Band minimum with Rashba spin–orbit coupling and a Zeeman term, in a rectangular lattice with plane group p2gg

A spin-½ particle in the infinite plane has H = p² + 1.5 p₁σy − 1.5 p₂σx + 0.4 σz + V, where p₁ and p₂ are the components of −i∇ along ∇x and across it (on the side of ∇y), and

V = 2.5 C₁ − 1.5 C₂
C₁ = sin x sin 2y
C₂ = cos x cos 3y

The coordinates are the phases bᵢ·r of the cell's reciprocal basis, so ∇² = ∂x² + 0.5∂y², with energies in units of ħ²b₁²/2m. Reciprocal vectors G = (h, j) have integer entries, and |G|² = h² + 0.5j². Bound its least energy E₁ over all Bloch vectors.

Bounds are rounded outwards (lower ones down, upper ones up), and squared distances are rounded up. Percentages come from the printed numbers.

Term by term V ≥ −(2.5×1 + 1.5×1) = −4, and subdividing the cell proves V ≥ v = −2.79. First bound E₀, the least energy of p² + V, whose eigenfunction is positive and so fully symmetric.

function | t = p² | mean square
f₁ = 1 | 0 | 1
f₂ = sin x sin 2y | 3 | 1/4
f₃ = cos 2x | 4 | 1/2
f₄ = sin 2x sin y | 4.5 | 1/4
f₅ = cos x cos 3y | 5.5 | 1/4
f₆ = cos 4y | 8 | 1/2
f₇ = cos 2x cos 4y | 12 | 1/4
f₈ = sin 2x sin 5y | 16.5 | 1/4

C₁f₁ = f₂
C₂f₁ = f₅
Vf₁ = 2.5 f₂ − 1.5 f₅
C₁f₂ = (1/4) f₁ − (1/4) f₃ − (1/4) f₆ + (1/4) f₇
C₂f₂ = −(1/4) f₄ + (1/4) f₈
Vf₂ = 0.625 f₁ − 0.625 f₃ + 0.375 f₄ − 0.625 f₆ + 0.625 f₇ − 0.375 f₈

Orthogonal to f₁ and f₂, p² + V ≥ t + v ≥ 1.5 − 2.79 = −1.29. So E = −1.291 is a lower bound if the Schur complement of p² + V − E on f₁ and f₂ is nonnegative. Each other function lowers that by at most the product of its couplings over t + v − E, which leaves [[a, b], [b, c]], with
a = 1.291 − 0.5625/4.001 ≥ 1.1504
c = 1.07275 − 0.1953125/2.501 − (9/256)/3.001 − 0.1953125/6.501 − (25/256)/10.501 − (9/256)/15.001 ≥ 0.9412
b = 0.625
As a > 0 and ac ≥ b², E₀ ≥ −1.291. From above, f₁ + u f₂ has energy (1.25 u + 0.75 u²)/(1 + 0.25 u²), and u = −0.72 gives E₀ ≤ −0.452. More functions give −0.5746 ≤ E₀ ≤ −0.5745.

Without V the least energy is min [p² − √(2.25 p² + 0.16)] = −2281/3600, so E₁ ≥ −3.424. Multiplying the minimizing spinor plane wave by that eigenfunction gives E₁ ≤ E₀ − 2281/3600 ≤ −1.208. Completing squares, H = (p₁ + 0.75σy)² + (p₂ − 0.75σx)² − 1.125 + 0.4σz + V. A gauge field, even a matrix one, can't bring the kinetic energy below that of the spinor's modulus, so this diamagnetic inequality gives E₁ ≥ E₀ − 1.125 − 0.4 ≥ −2.100. Or give a share s of p² to the spin terms and the rest to V, and add the two parts' least energies. These rows include the best of s = 0.1, 0.2, …, 0.9:

s | spin part ≥ | lattice part ≥ | E₁ ≥
0.4 | −1.435 | −0.862 | −2.297
0.6 | −0.981 | −1.120 | −2.101
0.8 | −0.761 | −1.543 | −2.304

V's symmetries, with the spin turned to match and time reversed for each reflection, leave 1/4 of the zone, a quadrilateral with corners Γ = (0, 0), Y = (0, 1/2), X = (1/2, 0) and S = (1/2, 1/2). Keep 366 spinor waves, and use H ≥ p² − 1.5 |p| − 3.19 on the rest, with |p| ≥ |G| − max |k|, in a Schur complement at energy 0.4, to get a lower matrix. Cut the domain into cells, and let μ be the lower matrix's least eigenvalue at k, which is at most the lowest band there. For any point c, μ − |k − c|² is concave in k, so its least value at the corners bounds the whole cell. With rounded entries, eight triangles give E₁ ≥ −1.540:

corners | μ there | c | squared distance to c | least difference
Γ, (0, 1/4), (1/8, 1/8) | −1.520, −1.521, −1.518 | (0.02, 0.13) | 0.009, 0.008, 0.012 | −1.530
Γ, (1/4, 0), (1/4, 1/4) | −1.520, −1.509, −1.510 | (0.11, 0.11) | 0.019, 0.026, 0.030 | −1.540
(0, 1/4), Y, (1/4, 1/4) | −1.521, −1.520, −1.510 | (0.1, 0.37) | 0.018, 0.019, 0.030 | −1.540
(1/8, 1/8), (0, 1/4), (1/4, 1/4) | −1.518, −1.521, −1.510 | (0.1, 0.25) | 0.009, 0.010, 0.023 | −1.533
(1/4, 0), X, (1/4, 1/4) | −1.509, −1.486, −1.510 | (0.33, 0.13) | 0.015, 0.038, 0.014 | −1.524
(1/4, 1/4), Y, (1/4, 1/2) | −1.510, −1.520, −1.508 | (0.11, 0.39) | 0.030, 0.019, 0.026 | −1.540
(1/4, 1/4), (1/4, 1/2), S | −1.510, −1.508, −1.482 | (0.32, 0.37) | 0.013, 0.014, 0.041 | −1.523
(1/4, 1/4), X, S | −1.510, −1.486, −1.482 | (0.39, 0.24) | 0.020, 0.041, 0.046 | −1.530

Ritz's value at (0, 5/16), found by the bisection below, gives E₁ ≤ −1.520600. The slack is the distance to the best upper bound, as a share of E₀ − E₁ ≈ 0.946. Now bisect the worst cell repeatedly, each half keeping its parent's bound if that is better. Here the corner values and distances aren't rounded.

method | E₁ ≥ | slack | time
diamagnetic | −2.100 | 61% | –
sharing, s = 0.6 | −2.101 | 61% | –
two triangles | −1.596 | 8.0% | 0.5 s
eight triangles | −1.539 | 1.9% | 2.8 s
30 triangles | −1.5229 | 0.24% | 11 s
120 triangles | −1.520637 | 0.0039% | 36 s

So −1.520637 ≤ E₁ ≤ −1.520600. At Γ the band is at least −1.51989, so the minimum isn't there. The spin terms gain between 1.49 and 1.50 times what they do without V. At other couplings:

spin–orbit terms times | E₀ − E₁ | without V | a near-best k
0.5 | [0.471, 0.472] | 0.400 | (0, 0)
1 | [0.946, 0.947] | 0.634 | (0, 0.31)
1.5 | [1.825, 1.826] | 1.297 | (0, 0)